Inner projections for two electrons on a sphere around a magnetic monopole, with screened Coulomb repulsion

Two electrons on a sphere that is pierced evenly by two flux quanta have H = ½(π₁² + π₂²) + V, with V = 8/(0.25r + r³) along the chord r, for unit radius. The π are kinetic momenta, every Landau level is kept, and there is no Zeeman term. E is the lowest level with total angular momentum 0, whose states are spatially symmetric.

Bounds are rounded outwards (lower ones down, upper ones up). Gaps come from the printed numbers.

Write the state as f(r) times the free state in the lowest Landau level. On f, H = 1 + K + V, and means ⟨…⟩ have the weight r⁵ on [0, 2]. Here Krᵏ = ¼k(k + 6) rᵏ − k(k + 4) rᵏ⁻², so Kr = −5/r + (7/4)r and Kr² = −12 + 4r². Its levels are 0, 4, 10, … ⟨Krᵏ⟩ = 0 and ⟨r⟩ = 12/7 give ⟨r⁻¹⟩ = 3/5, ⟨r²⟩ = 3, ⟨r³⟩ = 16/3, ⟨r⁴⟩ = 48/5, ⟨r⁵⟩ = 192/11, ⟨r⁶⟩ = 32 and ⟨r⁷⟩ = 768/13.

Schwarz's inequality gives V ≥ |g⟩⟨g|/⟨g²/V⟩ for any g. Choosing g = (K − ε)f makes this weaker repulsion solvable: it lifts as many of K's levels above ε as the quadratic form G = ⟨fg⟩ + ⟨g²/V⟩ has negative directions. Try f = 1 + (32/5)r, with Kf = −32/r + (56/5)r and 1/V = (0.25r + r³)/8:
⟨f²⟩ = ⟨1 + (64/5)r + (1024/25)r²⟩ = 1 + 768/35 + 3072/25 = 25519/175
⟨f Kf⟩ = ⟨−32/r − 1024/5 + (56/5)r + (1792/25)r²⟩ = −96/5 − 1024/5 + 96/5 + 5376/25 = 256/25
⟨(0.25r + r³)f²⟩ = ⟨(1/4)r + (16/5)r² + (281/25)r³ + (64/5)r⁴ + (1024/25)r⁵⟩ = 3/7 + 48/5 + 4496/75 + 3072/25 + 196608/275 = 5242507/5775
⟨(0.25r + r³)f Kf⟩ = ⟨−8 − (256/5)r − (146/5)r² − (4672/25)r³ + (56/5)r⁴ + (1792/25)r⁵⟩ = 1031398/5775
⟨(0.25r + r³)(Kf)²⟩ = ⟨256/r + (4224/5)r − (17136/25)r³ + (3136/25)r⁵⟩ = 768/5 + 50688/35 − 91392/25 + 602112/275 = 52224/385.
So G ≈ 27.1958 − 190.472ε + 113.474ε², negative from 0.158 to 1.521. Hence E − 1 ≥ 1.520.

At ε = 1.53, one level must be lifted:
f = 1 − 3.2r − 0.015r²
g = 16/r − 1.35 − 0.704r − 0.03705r²
⟨fg⟩ ≈ ⟨16/r − 52.55 + 3.376r + 2.236r² + 0.12912r³ + 0.00055575r⁴⟩ ≈ −29.7606
⟨g²/V⟩ ≈ ⟨8/r − 1.35 + 31.35295r − 5.37765r² − 2.569573r³ + 0.0910302r⁴ + 0.07449927r⁵ + 0.0065208r⁶ + 0.0001715878r⁷⟩ ≈ 29.7536.
G ≈ −0.0070 < 0, so E − 1 ≥ 1.53. Bazley's projection on 1, 2, 4, 8 and 16 of K's eigenfunctions gives 1.388, 1.5205, 1.53032, 1.53047433 and 1.530474457.

Building f from the first n of 1, r, r², …, with Rayleigh–Ritz in the same, encloses E − 1. Gaps are relative to V's shift of this level, about 1.53.
n | lower | upper | gap | time
2 | 1.53032 | 1.53062 | 0.020% | 50 ms
3 | 1.53032 | 1.53057 | 0.016% | 10 ms
4 | 1.530442 | 1.530486 | 0.0029% | 20 ms
6 | 1.530474382 | 1.530474473 | 5.9×10⁻⁶% | 30 ms
So, with Bazley's lower bound, 2.530474457 ≤ E ≤ 2.530474473.